Casimir inequalities for the spin-1 Heisenberg orthogonal-dimer chain

Each cell n ∈ ℤ has spins aₙ, bₙ, cₙ and dₙ of length 1 (ħ = 1), and

H = Σₙ [2 (aₙ·bₙ + aₙ·cₙ + bₙ·dₙ + cₙ·dₙ) + bₙ·cₙ + dₙ·aₙ₊₁].

Bound the ground-state energy per cell, e, in exact rationals by adding angular momenta.

Bounds and percentage ranges are rounded outwards (lower ends down, upper ends up). The gap and percentages come from the printed bounds.

Averaged over n, let x = ⟨aₙ·bₙ + aₙ·cₙ + bₙ·dₙ + cₙ·dₙ⟩/4, y = ⟨bₙ·cₙ⟩ and z = ⟨dₙ·aₙ₊₁⟩, so that e = 8x + y + z. A block here is two groups of spins, with one coupling inside each and one between them. The pairs in a group of total length A add up to [A(A + 1) − Σs(s + 1)]/2, and groups of lengths A ≥ B have a scalar product in [−B(A + 1), AB]. A block's lowest level, averaged over its images under the lattice's symmetries, is a linear inequality on the means, and a linear program combines these.

Single bonds give x ≥ −2, y ≥ −2 and z ≥ −2, so e ≥ −16 − 2 − 2 = −20.

Blocks of three spins:
- a₁·(b₁ + c₁) ≥ −1×(2 + 1), so x ≥ −3/2 (the last optimum had −2).
- With b₁ + c₁ of length 0, 1 or 2, 2 a₁·(b₁ + c₁) + b₁·c₁ is at least 0 − 2 = −2, −4 − 1 = −5 or −6 + 1 = −5, so 4x + y ≥ −5 (was −10).
- d₁·(c₁ + a₂) ≥ −1×(2 + 1), so x + z ≥ −3 (was −4).
Then e = 3x + (4x + y) + (x + z) ≥ −9/2 − 5 − 3 = −25/2 = −12.5. An optimal point is x = −3/2, y = 1, z = −3/2.

Blocks of four spins:
- d₁·(b₁ + c₁ + a₂) ≥ −1×(3 + 1), so 2x + z ≥ −4 (was −9/2).
Then e = 2x + (4x + y) + (2x + z) ≥ −3 − 5 − 4 = −12. An optimal point is x = −3/2, y = 1, z = −1. Such blocks of five or six gain nothing in x, y and z alone.

All two-group blocks of up to six among seven consecutive spins (ordered a₁, b₁, c₁, d₁, a₂, …), with 11 unknowns, stay at −12.

From above, take products of blocks in which two groups at full length are coupled to their least total spin. The projection theorem gives the moments, and a bond between blocks has their product. Periods of 1 and 2 cells were searched.
- Single spins, repeated every two cells: point a₁, d₁, b₂, c₂ up and b₁, c₁, a₂, d₂ down. Then x = −1, y = 1 and z = −1, so e ≤ −8.
- Pairs: nothing lower was found.
- Up to five spins, repeated every cell: couple a₁ + d₁ (spin 2) with b₁ + c₁ (spin 2) to a singlet, so that, for example, ⟨a₁·b₁⟩ = −3/2. Then x = −3/2, y = 1 and z = 0, so e ≤ −11.

Numerically, locally translation-invariant density matrices on 7 spins certify e ≥ −11.378 (0.5 s for the best cluster tried), and a matrix-product state of bond dimension 32 certifies e ≤ −11.269 (1 s). The gap between the rational bounds −12 and −11 is 1.00, about 8.9% of |e| ≈ 11.269. By the numerical bounds, the rational lower bound's own error is 62 to 74% of that gap.

The matrix-product state has x = −1.4663, y = 1.0000 and z = −0.5389 (uncertified). Its excess over −12 is the sum of each inequality's slack times its multiplier:

inequality | slack | multiplier | product
x ≥ −3/2 | 0.0337 | 2 | 0.0674
4x + y ≥ −5 | 0.1348 | 1 | 0.1348
2x + z ≥ −4 | 0.5285 | 1 | 0.5285

These products, from the rounded means, add up to 0.7307.

With coupling J on the y and z bonds, e = 8x + Jy + Jz. Other blocks then matter too:
- With b₁ + c₁ of length 0, 1 or 2, 2 (a₁ + d₁)·(b₁ + c₁) + 3 b₁·c₁ is at least 0 − 6 = −6, −6 − 3 = −9 or −12 + 3 = −9, so 8x + 3y ≥ −9.
- With b₁ + c₁ of length 0, 1 or 2, (a₁ + d₁)·(b₁ + c₁) + 3 b₁·c₁ is at least 0 − 6 = −6, −3 − 3 = −6 or −6 + 3 = −3, so 4x + 3y ≥ −6.

J | optimal x, y, z | e ≥
0 to 12/7 | −3/2, 1, −1 | −12
12/7 to 3 | −1, −1/3, −2 | −8 − (7/3)J
3 to 6 | −3/4, −1, −2 | −6 − 3J
6 to 8 | 0, −2, −2 | −4J